Ising model on the sodalite net, with J₁, J₂, J₄ and h

The infinite sodalite net has sites (2,1,0), (1,2,0), (2,0,1), (0,2,1), (1,0,2), (0,1,2), repeated with periods (2,2,2), (2,−2,2) and (−2,2,2), with metric R² = x² + y² + z². Each site has a spin σ = ±1, and H = Σ J σᵢσⱼ − Σ h σᵢ, counting each pair once, with couplings labelled by symmetry class.

class | R² | example | pairs per site
1 | 2 | (2,1,0) to (1,2,0) | 2
2 | 4 | (2,−1,0) to (2,1,0) | 1
4 | 8 | (2,1,0) to (0,1,2) | 2

Bound the ground-state energy per site, E₀, for (J₁, J₂, J₄, h) = (4, 2, 1, 21), (6, 4, −3, 3), (8, 3, −3, 34), (20, 5, −6, 3), (−5, −3, 4, 4) and (20, 7, −3, 64).

With spatial averages M = ⟨σ⟩ and C = ⟨σᵢσⱼ⟩, the energy per site is E = 2J₁C₁ + J₂C₂ + 2J₄C₄ − hM. An inequality that holds in every state of a small cluster can be averaged over all the cluster's symmetry images. That makes it a linear constraint on these moments in any configuration, periodic or not. Below, a, b, c, … are the values on a cluster's sites, in order, and brackets give the classes of their pairs. Each step adds a constraint that the last optimum violates, and minimizes E again. The steps were picked from a wider search, with the final certificate known.

For (4, 2, 1, 21), E = −21M + 8C₁ + 2C₂ + 2C₄. Term by term, E ≥ −33 at the moments (M, C₁, C₂, C₄) = (1, −1, −1, −1).
On the pair a (2,1,0), b (1,2,0) [in class 1], L₁ = ⟨(1−a)(1−b)⟩ = 1 − 2M + C₁ ≥ 0. It was −2 at the last optimum; now linear programming gives E ≥ −17 at (1, 1, −1, −1).
On (2,1,0), (0,1,2) [in class 4], L₂ = ⟨(1−a)(1−b)⟩ = 1 − 2M + C₄ ≥ 0. It was −2; now E ≥ −13 at (1, 1, −1, 1).
On (2,−1,0), (2,1,0) [in class 2], L₃ = ⟨(1−a)(1−b)⟩ = 1 − 2M + C₂ ≥ 0. It was −2; now E ≥ −12 at (0, −1, −1, −1).
On the right triangle a (2,−1,0), b (2,1,0), c (2,0,1) [ac, bc in class 1; ab in 2], ⟨(a+b+c)²⟩ = 3 + 4C₁ + 2C₂ ≥ 1, as the sum is odd, so L₄ = 1 + 2C₁ + C₂ ≥ 0. It was −2; now E ≥ −11 at (1/3, −1/3, −1/3, −1/3).
On the square a (2,0,−1), b (2,−1,0), c (2,1,0), d (2,0,1) [ab, ac, bd, cd in 1; ad, bc in 2], ⟨(a+b+c+d−1)²⟩ = 5 − 8M + 8C₁ + 4C₂ ≥ 1, so L₅ = 1 − 2M + 2C₁ + C₂ ≥ 0. It was −2/3; now E ≥ −21/2 at (1/2, 0, 0, 0).
The certificate is E + 21/2 = (13/2)L₁ + 2L₂ + (5/4)L₃ + (3/4)L₅, in which no term is negative. From above, a search of periodic cells suggests σ = −1 only at (1,2,0), (2,0,1), (0,1,2), with periods (4,0,0), (0,4,0), (0,0,4) (12-site cell). Per cell 12 of 24, 6 of 12 and 12 of 24 pairs are antiparallel, which matches the optimum, so E₀ = −21/2.
Relative to the ordering energy (a uniformly random configuration’s energy minus this one’s), 21/2, the gap went 214%, 62%, 24%, 14%, 4.8%, 0, and dropping one constraint reopens it to 62% (L₁), 24% (L₂), 24% (L₃) or 4.8% (L₅). For general couplings the multipliers are (h − 2J₂ − 4J₄)/2 on L₁, 2J₄ on L₂, (2J₂ + h − 4J₁ − 4J₄)/4 on L₃ and (4J₁ + 2J₂ + 4J₄ − h)/4 on L₅. Varying J₄ alone, the proof holds for 1/4 ≤ J₄ ≤ 9/4. Below 1/4 the structure is beaten by σ = +1 everywhere, with moments (1, 1, 1, 1). Above 9/4 it is beaten by σ = −1 only at (1,2,0), (3,2,0), (2,0,1), (0,1,2), (0,3,2), (2,0,3), with periods (4,0,0), (0,4,0), (0,0,4) (12-site cell), with moments (0, −1, 1, −1).

For (6, 4, −3, 3), E = −3M + 12C₁ + 4C₂ − 6C₄. With L₁ to L₅, E ≥ −14 at (0, −1, 1, 1).
On a (2,0,1), b (0,2,1), c (1,2,0), d (2,1,0) [bc, cd, da in 1; ab in 4], one of a = b, b ≠ c, c ≠ d, d ≠ a must fail. Their failure rates obey (1 − C₄)/2 + 3(1 + C₁)/2 ≥ 1, or L₆ = 2 + 3C₁ − C₄ ≥ 0. It was −2; now E ≥ −34/3 at (0, −1/3, −1/3, 1).
On a (2,0,−1), b (2,−1,0), c (2,1,0), d (1,2,0), e (2,0,1), f (1,0,2), add these lines, whose means follow the arrows:
  2(cd + ef) + ab + ac + be + ce → 8C₁
  ae + bc → 2C₂
  −4df → −4C₄
  ad + bf − (cf + de) → 0, in a further class 3, with R² = 6
Over 2⁶ states the least sum is −6, so L₇ = 3 + 4C₁ + C₂ − 2C₄ ≥ 0. It was −2/3; now E ≥ −10 at (0, 0, −1, 1).
The certificate is E + 10 = (1/2)L₄ + (3/2)L₅ + 2L₇ + 2(1 − C₄). Take σ = −1 only where x − y + z ≡ 1 mod 4 (12-site cell). Per cell 12 of 24, 12 of 12 and 0 of 24 pairs are antiparallel, which matches the optimum, so E₀ = −10.
Relative to the ordering energy, 10, the gap went 40%, 13%, 0, and dropping one constraint reopens it to 4.0% (L₅) or 13% (L₇). Dropping just L₄ costs nothing. As C₂ = −1 + 2L₄ − L₇ + 2(1 − C₄), and C₂ ≥ −1 always, any configuration within ε of E₀ has −1 ≤ C₂ ≤ −1 + 4ε.

For (8, 3, −3, 34), E = −34M + 16C₁ + 3C₂ − 6C₄. With L₁ to L₇, E ≥ −23 at (1/2, 0, 0, 1).
On a (2,0,−1), b (2,−1,0), c (2,1,0), d (1,2,0), e (3,2,0), f (2,0,1), g (1,0,2), add:
  −d − 2g − 3(a + c + e) − 4(b + f) → −20M
  6fg + 2bf + ab + ac + cd + ce + cf → 13C₁
  af + bc + de → 3C₂
  −6dg → −6C₄
  2bg + ad + ae + ef − 5df → 0, in class 3
  be − bd → 0, in a further class 5, with R² = 10
Over 2⁷ states the least sum is −14, so L₈ = 14 − 20M + 13C₁ + 3C₂ − 6C₄ ≥ 0. It was −2; now E ≥ −67/3 at (2/3, 1/3, 1/3, 1).
The certificate is E + 67/3 = (35/3)L₁ + 2L₃ + (1/3)L₈ + 4(1 − C₄). Take σ = −1 only where x ≡ 1 mod 4 (12-site cell). Per cell 8 of 24, 4 of 12 and 0 of 24 pairs are antiparallel, which matches the optimum, so E₀ = −67/3.
Relative to the ordering energy, 67/3, the gap went 3.0%, 0, and dropping one constraint reopens it to 16% (L₁), 12% (L₃) or 3.0% (L₈). The simpler choice of σ = +1 everywhere has moments (1, 1, 1, 1), so the certificate's nonzero term is L₈ = 4, and it lies (1/3)·4 = 4/3 above the lower bound.

For (20, 5, −6, 3), E = −3M + 40C₁ + 5C₂ − 12C₄. With L₁ to L₈, E ≥ −26 at (0, −1/2, 0, 1/2).
On a (1,0,−2), b (2,0,−1), c (1,−2,0), d (2,−1,0), e (2,1,0), f (1,2,0), g (2,0,1), k (0,2,1), l (1,0,2), add:
  5(dg + eg) + 3(ab + bd + be + gl) + cd + ef → 24C₁
  3(bg + de) → 6C₂
  −(ac + af + cl + fl) − 4gk → −8C₄
  ad + ae + dl + el − 2(ek + kl) → 0, in class 3
  2ak − 2dk → 0, in a further class 7, with R² = 14
  cf − al → 0, in a further class 8, with R² = 16
Over 2⁹ states the least sum is −14, so L₉ = 7 + 12C₁ + 3C₂ − 4C₄ ≥ 0. It was −1; now E ≥ −25 at (0, −2/3, 1/3, 0).
The certificate is E + 25 = (1/2)L₄ + (3/2)L₅ + 8L₆ + L₉. Take σ = −1 only where x − z ≡ 1, 3, 6 mod 8 (12-site cell). Per cell 20 of 24, 4 of 12 and 12 of 24 pairs are antiparallel, which matches the optimum, so E₀ = −25.
Relative to the ordering energy, 25, the gap went 4.0%, 0, and dropping one constraint reopens it to 1.3% (L₄), 2.0% (L₅), 16% (L₆) or 4.0% (L₉). For general couplings the multipliers are (2J₁ + 6J₄ − h)/2 on L₄, h/2 on L₅, (4J₁ − 4J₂ + 6J₄)/3 on L₆ and (J₂ − J₁ − 3J₄)/3 on L₉. Varying h alone, the proof holds for 0 ≤ h ≤ 4.

For (−5, −3, 4, 4), E = −4M − 10C₁ − 3C₂ + 8C₄. With L₁ to L₉, E ≥ −21 at (0, 1, 1, −1).
On a (2,0,1), b (2,1,0), c (1,2,0), d (0,2,1) [ab, bc, cd in 1; da in 4], one of a = b, b = c, c = d, d ≠ a must fail. Their failure rates obey 3(1 − C₁)/2 + (1 + C₄)/2 ≥ 1, or L₁₀ = 2 − 3C₁ + C₄ ≥ 0. It was −2; now E ≥ −43/3 at (0, 1/3, 1, −1).
The certificate is E + 43/3 = 2L₂ + (10/3)L₁₀ + 3(1 − C₂) + (8/3)(1 + C₄). Take σ = −1 only at (2,0,1), (1,0,2), (3,0,2), (0,1,2), (0,3,2), (2,0,3), with periods (4,0,0), (0,4,0), (0,0,4) (12-site cell). Per cell 8 of 24, 0 of 12 and 24 of 24 pairs are antiparallel, which matches the optimum, so E₀ = −43/3.
Relative to the ordering energy, 43/3, the gap went 47%, 0, and dropping one constraint reopens it to 19% (L₂) or 47% (L₁₀). As M = −(1/2)L₂ + (1/2)(1 + C₄), any configuration within ε of E₀ has −(1/4)ε ≤ M ≤ (3/16)ε.

For (20, 7, −3, 64), E = −64M + 40C₁ + 7C₂ − 6C₄. With L₁ to L₁₀, E ≥ −328/9 at (5/18, −4/9, 4/9, 2/3).
On a (2,0,−1), b (2,−1,0), c (2,1,0), d (1,2,0), e (3,2,0), f (2,0,1), g (3,0,2), k (0,1,2) [ab, ac, bf, cd, ce, cf, fg in 1; af, bc, de in 2; ad, ae, bg, cg, df, dk, ef, fk in 3; ck, eg in 4; ag, bd, be, gk in 5; bk, dg in a further class 6, with R² = 12; ak, ek in 7], ⟨(a+b+c+d−e+f+g−k−1)²⟩ = 9 − 8M + 10C₁ + 2C₂ − 4C₄ ≥ 1, so L₁₁ = 4 − 4M + 5C₁ + C₂ − 2C₄ ≥ 0. It was −2/9; now E ≥ −109/3 at (1/3, −1/3, 1/3, 2/3).
On a cluster of 18 sites, optimized weights (not listed), checked on all 2¹⁸ states, give L₁₂ = 43 − 72M + 56C₁ + 15C₂ − 14C₄ ≥ 0. It was −4; now E ≥ −35 at (5/9, 1/9, 1/9, 7/9).
The certificate is E + 35 = 16L₁ + (4/7)L₃ + (3/7)L₁₂. Take σ = −1 only at (2,1,0), (−1,2,0), (0,−2,1), (−2,0,1), (3,0,2), (0,1,2), with periods (4,4,0), (4,0,4), (0,4,4) (24-site cell). Per cell 24 of 48, 12 of 24 and 12 of 48 pairs are antiparallel, and the moments are (1/2, 0, 0, 1/2), so E₀ = −35.
Relative to the ordering energy, 35, the gap went 4.1%, 3.8%, 0, and dropping one constraint reopens it to 19% (L₁), 1.5% (L₃) or 3.8% (L₁₂). The simpler choice of σ = −1 only where y ≡ 1 mod 2 (6-site cell) has moments (1/3, −1/3, 1, 1), so the certificate's nonzero terms are L₃ = 4/3 and L₁₂ = 4/3, and it lies (4/7)·(4/3) + (3/7)·(4/3) = 4/3 above the lower bound.

The searches whose results were kept took 3 s.